Two-sided bounds for a Dirac particle in the Yukawa potential

In the continuum in three dimensions (ħ = c = 1, unit mass), the radial Dirac equations are G′ + κG/r = (1 + E − V)F and F′ − κF/r = (1 − E + V)G, with V = −0.3e^(−0.005r)/r. The less singular solution is taken at r = 0. Bound the lowest level above −1 for κ = −3 (3d5/2), κ = 2 (3d3/2) and κ = −4 (4f7/2). Errors are relative to the binding energy 1 − E.

Bounds are rounded outwards (lower ones down, upper ones up). Errors come from the printed numbers.

Eliminating F shows that Q = ∫[(G′ + κG/r)²/(1 + E − V) + (1 − E + V)G²] dr vanishes on an eigenfunction. Its denominator is positive for E > −1, as V ≤ 0. Completing the square with any guess y(r) for −F/G gives Q ≥ ∫(1 + y²)(L − E)G² dr, where L = V + (1 − y² + y′ − 2κy/r)/(1 + y²). So E ≥ inf L. Since Q falls as E rises, any G with Q < 0 at a trial energy under 1 puts a level below it (Talman's minimax). Averages are taken in G². From a simple start, and with coefficients from convex optimization, each step adds the term that does best and can be rounded and proved in interval arithmetic, with near ties going to the shorter formula. A few of the others, picked by rank, are compared with it, using unrounded and uncertified optima. The tables give L at a few radii, the lower bound's error, and the time to round and prove it. Errors are measured from the middle of a validated node count's interval.

Take κ = −3 (3d5/2). As V ≥ −0.3/r, E ≥ √(1 − (0.3/3)²) ≥ 0.99498 (38%).
1. With y = 0.0502, L = V + (0.99747996 + 0.3012/r)/1.00252004 ≥ 0.99497, tightest at r = ∞.
2. Adding r/(100 + r) removes 97% of the error. That gain would be 99% as large with e^(−0.01r) and 69% with r/√(1 + r²). With y = 0.0517 − 0.009r/(100 + r), y′ + 6y/r = 0.3102/r − 0.018(350 + 3r)/(100 + r)² and L ≥ 0.996326, tightest at r ≈ 29.
3. Adding r e^(−0.01r) removes 99% of the error. That gain would be 99% as large with e^(−0.02r) and 39% with r/√(400 + r²). With y = 0.05015 − 0.0075r/(100 + r) + 0.00005375r e^(−0.01r), y′ + 6y/r = 0.3009/r − 0.015(350 + 3r)/(100 + r)² + 0.0000005375(700 − r)e^(−0.01r) and L ≥ 0.99636372, tightest at r ≈ 15 and 39.
4. Adding r/√(2500 + r²) removes 49% of the error. That gain would be 63% as large with e^(−0.01r) and 10% with 1/(10 + r). With y = 0.05014 − 0.0068r/(100 + r) + 0.000064r e^(−0.01r) − 0.000732r/√(2500 + r²), y′ + 6y/r = 0.30084/r − 0.0136(350 + 3r)/(100 + r)² + 0.00000064(700 − r)e^(−0.01r) − 0.001464(8750 + 3r²)/(2500 + r²)^(3/2) and L ≥ 0.99636396, tightest at r ≈ 21 and 49.
A node count gives 0.9963642053 < E < 0.9963642054.
step | L(10) | L(22) | L(34) | L(49) | L(70) | error | time
1 | 0.99648 | 0.99641 | 0.99637 | 0.99631 | 0.99624 | 38% | 10 ms
2 | 0.996675 | 0.996344 | 0.996333 | 0.996382 | 0.996457 | 1.1% | 0.1 s
3 | 0.99636457 | 0.99636390 | 0.99636379 | 0.99636411 | 0.99636912 | 0.013% | 0.1 s
4 | 0.99636602 | 0.99636397 | 0.99636414 | 0.99636397 | 0.99636592 | 0.0067% | 0.3 s
G = r³ e^(−0.099r) has ⟨V⟩ ≈ −0.0085241309 and ⟨0.099²/(1.99636445 − V)⟩ ≈ 0.0048885743, whose sum is below −0.00363555, so E ≤ 0.99636445 (0.0067%). G = r^2.97 e^(−0.0983r) has ⟨V⟩ ≈ −0.00855324000 and ⟨(0.03/r + 0.0983)²/(1.99636424 − V)⟩ ≈ 0.00491747783, whose sum is below −0.00363576, so E ≤ 0.99636424 (0.00095%). The Schrödinger equation gives about 0.9963763, rest mass included, which these bounds exclude even without the node count.

Take κ = 2 (3d3/2).
1. With y = −0.076, L = V + (0.994224 + 0.304/r)/1.005776 ≥ 0.98851, tightest at r = ∞.
2. Adding r/(1 + r) removes 96% of the error. That gain would be 99% as large with r/√(400 + r²). With y = −2.34 + 31r/(13(1 + r)), y′ − 4y/r = 9.36/r − 31(3 + 4r)/(13(1 + r)²) and L ≥ 0.99601, tightest at r ≈ 24 and ∞.
3. Adding r/(50 + r) removes 92% of the error. That gain would be 99% as large with 1/(100 + r). With y = −2.7 + 2.7643r/(1 + r) − 0.0214r/(50 + r), y′ − 4y/r = 10.8/r − 2.7643(3 + 4r)/(1 + r)² + 0.0428(75 + 2r)/(50 + r)² and L ≥ 0.996314, tightest at r ≈ 16 and 37.
A node count gives 0.9963397082 < E < 0.9963397083.
step | L(10) | L(22) | L(33) | L(49) | L(70) | error | time
1 | 0.99020 | 0.99004 | 0.98997 | 0.98989 | 0.98981 | 214% | 10 ms
2 | 0.99991 | 0.99602 | 0.99614 | 0.99639 | 0.99658 | 9.0% | 0.2 s
3 | 0.996691 | 0.996326 | 0.996316 | 0.996328 | 0.996386 | 0.70% | 0.2 s
G = r³ e^(−0.1r) has ⟨V⟩ ≈ −0.0086229687 and ⟨(5/r − 0.1)²/(1.99634019 − V)⟩ ≈ 0.0049631529, whose sum is below −0.00365981, so E ≤ 0.99634019 (0.013%). G = r^2.94 e^(−0.0981r) has ⟨V⟩ ≈ −0.00863337427 and ⟨(4.94/r − 0.0981)²/(1.99633973 − V)⟩ ≈ 0.00497309669, whose sum is below −0.00366027, so E ≤ 0.99633973 (0.00059%).

Take κ = −4 (4f7/2). As V ≥ −0.3/r, E ≥ √(1 − (0.3/4)²) ≥ 0.99718 (85%).
1. With y = 0.038, L = V + (0.998556 + 0.304/r)/1.001444 ≥ 0.99711, tightest at r = ∞.
2. Adding r/(200 + r) removes 99% of the error. That gain would be 99% as large with e^(−0.005r). With y = 0.0388 − 0.0111r/(200 + r), y′ + 8y/r = 0.3104/r − 0.0888(225 + r)/(200 + r)² and L ≥ 0.998463, tightest at r ≈ 53 and 4300.
3. Adding e^(−0.01r) removes 99% of the error. That gain would be 99.7% as large with r e^(−0.005r). With y = 0.045 − 0.02021r/(200 + r) − 0.007369e^(−0.01r), y′ + 8y/r = 0.36/r − 0.16168(225 + r)/(200 + r)² + 0.00007369(r − 800)e^(−0.01r)/r and L ≥ 0.99847831, tightest at r ≈ 42 and 84.
A node count gives 0.9984784718 < E < 0.9984784719.
step | L(20) | L(41) | L(60) | L(84) | L(100) | error | time
1 | 0.99872 | 0.99856 | 0.99847 | 0.99838 | 0.99833 | 90% | 10 ms
2 | 0.998624 | 0.998472 | 0.998466 | 0.998484 | 0.998499 | 1.0% | 0.1 s
3 | 0.99848224 | 0.99847832 | 0.99847840 | 0.99847831 | 0.99847847 | 0.011% | 0.2 s
G = r⁴ e^(−0.073r) has ⟨V⟩ ≈ −0.0041820709 and ⟨0.073²/(1.9984789 − V)⟩ ≈ 0.0026609623, whose sum is below −0.0015211, so E ≤ 0.9984789 (0.028%). G = r^3.89 e^(−0.0706r) has ⟨V⟩ ≈ −0.00415336153 and ⟨(0.11/r + 0.0706)²/(1.99847854 − V)⟩ ≈ 0.00263189493, whose sum is below −0.00152146, so E ≤ 0.99847854 (0.0045%).

Without the node counts, the best bounds above put E(2) − E(−3) between −0.000051 and −0.000024, which fixes the sign of this spin–orbit splitting, and E(−4) − E(2) between 0.002138 and 0.002165.